Where Temple's bound loses for ¹A′, ³A′ and ³A″ in BH₂⁵⁺ (isosceles triangle with apex angle 90°, R = 2 bohr)

Two electrons move in the continuum around fixed nuclei: B and H(2) are each a distance R from H(1), at an angle of 90°, where R = 2. In atomic units Ĥ = h₁ + h₂ + 1/r₁₂, with h = −∇²/2 − 5/r_B − 1/r_H(1) − 1/r_H(2). Energies omit the nuclear repulsion, 1/2 + 5/2 + 5/2.828 ≈ 4.768. The point group is Cs, with B at (0.64, 0, 0), H(1) at (−1.15, −0.89, 0) and H(2) at (−2.04, 0.89, 0). In each of the sectors ¹A′ (totally symmetric), ³A′ and ³A″ (transforming like z), the levels are E₀ ≤ E₁ ≤ …, with each multiplet counted once. How is a trial function's residual spread over kinetic energy, and what does weighting it gain?

Bounds are rounded outwards (lower ones and ρ down, upper ones up), and gaps and percentages come from the printed numbers. Gaps, w and w·m are rounded up, and shares of ‖r‖² down.

Certified lower bounds on the levels of h include −13.357 (1a′), −4.283 (2a′), −3.968 (3a′), −3.950 (1a″), −3.806 (4a′), −2.337 (2a″) and −2.126 (3a″). Their sums bound the levels of Ĥ, as the repulsion is positive. Bazley's projection, 1/r₁₂ ≥ (Q r₁₂ Q)⁻¹ with Q spanned by the pairs of 29 orbitals, restores part of it:

sector | some low configurations without repulsion | Bazley's E₀ ≥ | Bazley's E₁ ≥
¹A′ | (1a′)² −26.714, 1a′ 2a′ −17.640, 1a′ 3a′ −17.325 | −23.940 | −16.675
³A′ | 1a′ 2a′ −17.640, 1a′ 3a′ −17.325, 1a′ 4a′ −17.163 | −16.753 | −16.289
³A″ | 1a′ 1a″ −17.307, 1a′ 2a″ −15.694, 1a′ 3a″ −15.483 | −16.256 | −15.158

For a normalized ψ of K symmetrized correlated Gaussians, λ = ⟨Ĥ⟩ is an upper bound and r = (Ĥ − λ)ψ is the residual. If λ < ρ ≤ E₁, then (Ĥ − E₀)(Ĥ − ρ) ≥ 0, which gives Temple's E₀ ≥ λ − ‖r‖²/(ρ − λ). Even with half its kinetic energy, h is certified to stay above −29. So with T the electrons' kinetic energy and any s > 0, Ĥ + c ≥ (T + s)/2 for c = 58 + s/2. Dividing the product by Ĥ + c discounts the residual's short wavelengths, and gives the weighted bound E₀ ≥ λ − μ(ρ + c)/(ρ − λ) for a certified μ ≥ 2⟨r|(T + s)⁻¹|r⟩. Both norms are rounded up far enough to cover the rounding of λ.

Both norms come from m(t) = ⟨r|exp(−tT)|r⟩, in which kinetic energies above about 1/t are damped: ‖r‖² = m(0), and μ must be at least 2∫exp(−st)m(t)dt over t > 0. That integrand is convex, so trapezoids overestimate it, and any μ ≥ Σ w·m will do. The weight w is exp(−st) times the lengths of the intervals beside t, with 2/s for the unbounded one. Each sector's first table has m for several bases, and that sum for the largest, all rounded up. Its second compares some smaller bases' gaps with their error, estimated by the height δ of their λ above the best one.

¹A′ has ρ = −16.675, s = 20 and c = 68:

t | m, K = 8 | m, K = 32 | m, K = 128 | w | w·m
0 | 97.7 | 11.1 | 2.78 | 5.00×10⁻⁸ | 1.39×10⁻⁷
5×10⁻⁸ | not computed | not computed | 0.517 | 2.00×10⁻⁷ | 1.04×10⁻⁷
2×10⁻⁷ | not computed | not computed | 0.0950 | 9.50×10⁻⁷ | 9.03×10⁻⁸
1×10⁻⁶ | not computed | 2.14 | 0.0103 | 4.80×10⁻⁶ | 4.95×10⁻⁸
5×10⁻⁶ | not computed | 0.662 | 0.00199 | 1.90×10⁻⁵ | 3.79×10⁻⁸
2×10⁻⁵ | 44.1 | 0.210 | 0.000818 | 9.50×10⁻⁵ | 7.78×10⁻⁸
0.0001 | 15.1 | 0.0415 | 0.000359 | 0.000480 | 1.73×10⁻⁷
0.0005 | 3.19 | 0.00859 | 0.000155 | 0.00189 | 2.93×10⁻⁷
0.002 | 0.839 | 0.00217 | 5.46×10⁻⁵ | 0.00913 | 4.99×10⁻⁷
0.01 | 0.120 | 0.000491 | 7.27×10⁻⁶ | 0.0393 | 2.86×10⁻⁷
0.05 | 0.0172 | 8.53×10⁻⁵ | 4.91×10⁻⁷ | 0.0516 | 2.54×10⁻⁸

The sum is at most 1.78×10⁻⁶. With μ = 1.79×10⁻⁶ and λ = −23.7393302 the gap is 1.79×10⁻⁶·51.325/7.0643302 ≤ 0.0000131, against Temple's 2.78/7.0643302 ≤ 0.394. So E₀ ∈ [−23.7393433, −23.7393302].

K | λ | δ | ‖r‖² | μ | Temple gap/δ | weighted gap/δ
2 | −23.213 | 0.526 | 299 | 1.10 | 87 | 16
4 | −23.606 | 0.133 | 207 | 0.292 | 225 | 16
8 | −23.726 | 0.0133 | 97.7 | 0.0328 | 1042 | 18
16 | −23.7383 | 0.00103 | 35.3 | 0.00240 | 4852 | 17
32 | −23.739276 | 5.42×10⁻⁵ | 11.1 | 0.000134 | 28991 | 18

³A′ has ρ = −16.289, s = 20 and c = 68:

t | m, K = 16 | m, K = 64 | m, K = 256 | w | w·m
0 | 46.4 | 14.2 | 3.34 | 2.00×10⁻⁷ | 6.68×10⁻⁷
2×10⁻⁷ | not computed | not computed | 0.658 | 1.00×10⁻⁶ | 6.58×10⁻⁷
1×10⁻⁶ | not computed | not computed | 0.105 | 4.80×10⁻⁶ | 5.04×10⁻⁷
5×10⁻⁶ | not computed | 2.37 | 0.0264 | 1.90×10⁻⁵ | 5.02×10⁻⁷
2×10⁻⁵ | 16.9 | 0.710 | 0.0114 | 9.50×10⁻⁵ | 1.09×10⁻⁶
0.0001 | 5.39 | 0.211 | 0.00442 | 0.000480 | 2.13×10⁻⁶
0.0005 | 1.73 | 0.0633 | 0.00143 | 0.00189 | 2.71×10⁻⁶
0.002 | 0.517 | 0.0189 | 0.000462 | 0.00913 | 4.22×10⁻⁶
0.01 | 0.118 | 0.00355 | 0.000102 | 0.0393 | 4.01×10⁻⁶
0.05 | 0.0235 | 0.000546 | 1.61×10⁻⁵ | 0.0516 | 8.31×10⁻⁷

The sum is at most 1.74×10⁻⁵. With μ = 1.74×10⁻⁵ and λ = −16.74411 the gap is 1.74×10⁻⁵·51.711/0.45511 ≤ 0.00198, against Temple's 3.34/0.45511 ≤ 7.34. So E₀ ∈ [−16.74609, −16.74411].

K | λ | δ | ‖r‖² | μ | Temple gap/δ | weighted gap/δ
4 | −16.616 | 0.128 | 87.3 | 0.0791 | 2086 | 98
8 | −16.686 | 0.0581 | 60.5 | 0.0618 | 2623 | 139
16 | −16.729 | 0.0151 | 46.4 | 0.0190 | 6984 | 148

³A″ has ρ = −15.158, s = 20 and c = 68:

t | m, K = 16 | m, K = 64 | m, K = 256 | w | w·m
0 | 31.0 | 5.13 | 4.29 | 2.00×10⁻⁷ | 8.58×10⁻⁷
2×10⁻⁷ | not computed | not computed | 1.35 | 1.00×10⁻⁶ | 1.35×10⁻⁶
1×10⁻⁶ | not computed | 0.771 | 0.297 | 4.80×10⁻⁶ | 1.43×10⁻⁶
5×10⁻⁶ | not computed | 0.260 | 0.0454 | 1.90×10⁻⁵ | 8.63×10⁻⁷
2×10⁻⁵ | 6.55 | 0.0959 | 0.0103 | 9.50×10⁻⁵ | 9.79×10⁻⁷
0.0001 | 1.37 | 0.0313 | 0.00304 | 0.000480 | 1.46×10⁻⁶
0.0005 | 0.356 | 0.0108 | 0.00116 | 0.00189 | 2.20×10⁻⁶
0.002 | 0.125 | 0.00434 | 0.000436 | 0.00913 | 3.99×10⁻⁶
0.01 | 0.0302 | 0.00114 | 9.30×10⁻⁵ | 0.0393 | 3.66×10⁻⁶
0.05 | 0.00493 | 0.000199 | 1.48×10⁻⁵ | 0.0516 | 7.64×10⁻⁷

The sum is at most 1.76×10⁻⁵. With μ = 1.76×10⁻⁵ and λ = −16.243217 the gap is 1.76×10⁻⁵·52.842/1.085217 ≤ 0.000857, against Temple's 4.29/1.085217 ≤ 3.96. So E₀ ∈ [−16.244074, −16.243217].

K | λ | δ | ‖r‖² | μ | Temple gap/δ | weighted gap/δ
2 | −15.713 | 0.530 | 177 | 0.795 | 602 | 143
4 | −16.105 | 0.138 | 128 | 0.231 | 979 | 93
8 | −16.222 | 0.0212 | 72.1 | 0.0398 | 3196 | 93

At most 2.72 m(t) of ‖r‖² can lie at kinetic energies T < 1/t, so the rest lies higher. That share is shown for the largest basis, using a lower bound on its ‖r‖². The table also gives the factors by which the error and the two norms fall as K grows, and the enclosure's width relative to the ionization energy (the ion's ground energy, from a separate trial function, less this level's upper bound: −13.354 + 23.739 = 10.385 for ¹A′, −13.354 + 16.744 = 3.390 for ³A′, −13.354 + 16.243 = 2.889 for ³A″).

sector | share of ‖r‖² | K | δ falls by | μ by | ‖r‖² by | width | seconds for the largest basis
¹A′ | 1 − 2.72·0.0950/2.76 ≥ 90% at T > 5000000 | 8 → 32 | 245 | 245 | 8.8 | 0.00013% | 15
³A′ | 1 − 2.72·0.105/3.33 ≥ 91% at T > 1000000 | 4 → 16 | 8.5 | 4.2 | 1.9 | 0.058% | 45
³A″ | 1 − 2.72·0.297/4.27 ≥ 81% at T > 1000000 | 2 → 8 | 25 | 20 | 2.5 | 0.030% | 69